Is there a complete gap above band 4 of a rectangular lattice with plane group p2gg?

An atom in the infinite continuum has H = −∇² + V with

V = −4 sin 2x sin y + 4 sin x sin 2y.

The coordinates are the phases bᵢ·r of the cell's reciprocal basis, so ∇² = ∂x² + 1.5∂y², with energies in units of ħ²b₁²/2m. Reciprocal vectors G = (h, j) have integer entries, and |G|² = h² + 1.5j². Bound Δ = min E₅(k) − max E₄(k), over the whole Brillouin zone of the primitive cell.

Bounds are rounded outwards (lower ones down, upper ones up), and squared distances are rounded up. Percentages and bounds on Δ come from the printed numbers, unless marked “before rounding” or “by slope”.

Term by term V ≥ −(4×1 + 4×1) = −8, and subdividing the cell proves V ≥ v = −6.16.

Symmetry and time reversal leave 1/4 of the zone, a quadrilateral with corners Γ = (0, 0), X = (1/2, 0), Y = (0, 1/2) and S = (1/2, 1/2), where |k|² ≤ 5/8. Plane waves up to a cutoff give upper bounds. On the rest H(k) ≥ d(G) = (|G| − |k|max)² − 6.16. If every d exceeds 1.6, subtracting Σ V|G⟩⟨G|V/(d − 1.6) over them (Schur) gives a lower matrix, whose levels below 1.6 are lower bounds at every k. Where a coarse search puts the edges, the two matrices give:

G² up to | waves | least d | E₄ at Γ | E₅ at Γ
4 | 11 | (√5.5 − 0.791)² − 6.16 ≈ −3.7 | ≤ 0.15, no lower bound | ≤ 1.27, no lower bound
9 | 23 | (√10 − 0.791)² − 6.16 ≈ −0.5 | ≤ −0.36, no lower bound | ≤ 1.26, no lower bound
17.5 | 51 | (√22 − 0.791)² − 6.16 ≈ 9.0 | [−0.749, −0.730] | [1.0495, 1.0594]
38.5 | 103 | (√40 − 0.791)² − 6.16 ≈ 24.5 | [−0.73920, −0.73832] | [1.05491, 1.05528]
70 | 181 | (√73 − 0.791)² − 6.16 ≈ 53.9 | [−0.73884, −0.73883] | [1.05506, 1.05507]

With 181 waves, the symmetry points and corners show that Δ ≤ 1.06 + 0.74 = 1.8:

k | levels for V = 0 | lower bands, roughly | E₄ | E₅
Γ | 0, 1 (×2), 3/2 (×2) | −1.3, −0.9, −0.9 | [−0.74, −0.73] | [1.05, 1.06]
X | 1/4 (×2), 7/4 (×4) | −1.2, −1.2, −0.8 | [−0.77, −0.76] | [1.43, 1.44]
Y | 3/8 (×2), 11/8 (×4) | −1.1, −1.1, −0.8 | [−0.84, −0.83] | [1.34, 1.35]
S | 5/8 (×4), 21/8 (×4) | −1.1, −1.1, −0.9 | [−0.90, −0.89] | [1.53, 1.54]

In between, use that H(k) − |k|² is affine in k. Cut the domain into six cells and freeze the four lowest states of each centre. Their top Ritz value is at least E₄ and convex in k, so the corners prove E₄ ≤ −0.65:

corners | top Ritz value there
Γ, (0, 1/4), (1/4, 1/4) | −0.65, −0.75, −0.73
Γ, X, (1/4, 1/4) | −0.65, −0.65, −0.72
(0, 1/4), Y, (1/4, 1/4) | −0.76, −0.76, −0.74
(1/4, 1/4), Y, S | −0.74, −0.71, −0.79
(1/4, 1/4), X, (1/2, 1/4) | −0.74, −0.67, −0.78
(1/4, 1/4), (1/2, 1/4), S | −0.73, −0.79, −0.83

For E₅, cut the domain afresh, and in each cell add to the lower matrix a large multiple of the projector on the centre's four lowest states. That has rank four, so the least eigenvalue μ is still at most E₅. For any point c, μ − |k − c|² is concave in k, so its least value at the corners bounds the whole cell. With rounded entries this gives E₅ ≥ 1.01:

corners | μ there | c | squared distance to c | least difference
Γ, (0, 1/4), (1/4, 1/4) | 1.01, 1.12, 1.21 | Γ | 0, 0.10, 0.16 | 1.01
Γ, (1/4, 0), (1/4, 1/4) | 1.02, 1.14, 1.21 | Γ | 0, 0.07, 0.16 | 1.02
(0, 1/4), Y, (1/4, 1/4) | 1.13, 1.31, 1.21 | (0, 1/4) | 0, 0.10, 0.07 | 1.13
(1/4, 0), X, (1/4, 1/4) | 1.14, 1.41, 1.20 | (0.25, 0.04) | 0.01, 0.07, 0.07 | 1.13
(1/4, 1/4), Y, S | 1.22, 1.26, 1.47 | (0.16, 0.34) | 0.03, 0.07, 0.16 | 1.19
(1/4, 1/4), X, S | 1.22, 1.34, 1.46 | (0.28, 0.22) | 0.01, 0.13, 0.17 | 1.21

Conversely, E₄ ≥ −0.73884 at Γ and E₅ ≤ 1.05507 there too, so Δ ≤ 1.79391. The slack is the distance to that, as a share of its size. Now bisect the worst cell repeatedly, each half keeping its parent's bound if that is better. Here the corner values and distances aren't rounded. For comparison, the last column uses only that √(E + 6.16) has slope at most 1 in k, with at least as many cells.

cells | max E₄ ≤ | min E₅ ≥ | Δ ≥ | slack | time | Δ ≥, by slope
2 + 2 | −0.45 | 0.91 | 1.36 | 24% | 64 ms | −2.44
6 + 6 | −0.65 | 1.01 | 1.66 | 7.5% | 0.2 s | −0.80
24 + 24 | −0.727 | 1.054 | 1.781 | 0.72% | 1.1 s | 0.59
100 + 24 | −0.73877 | 1.05497 | 1.79374 | 0.0095% | 1.9 s | 1.29

So 1.79374 ≤ Δ ≤ 1.79391, and the gap is complete. Before rounding, the cutoff's uncertainty in the two levels behind the upper bound makes up 2.3% of this interval. Discarding the cells whose bounds rule them out puts the maximum within 0.051 of Γ and the minimum within 0.02 of Γ, up to symmetry.

The same proof at other depths gives:

V scaled by | max E₄ | min E₅ | Δ
0.25 | [1.34, 1.35] | [1.38, 1.39] | [0.03, 0.05]
0.5 | [0.75, 0.76] | [1.25, 1.26] | [0.49, 0.51]
0.75 | [0.05, 0.06] | [1.16, 1.17] | [1.10, 1.12]
1 | [−0.73884, −0.73877] | [1.05497, 1.05507] | [1.79374, 1.79391]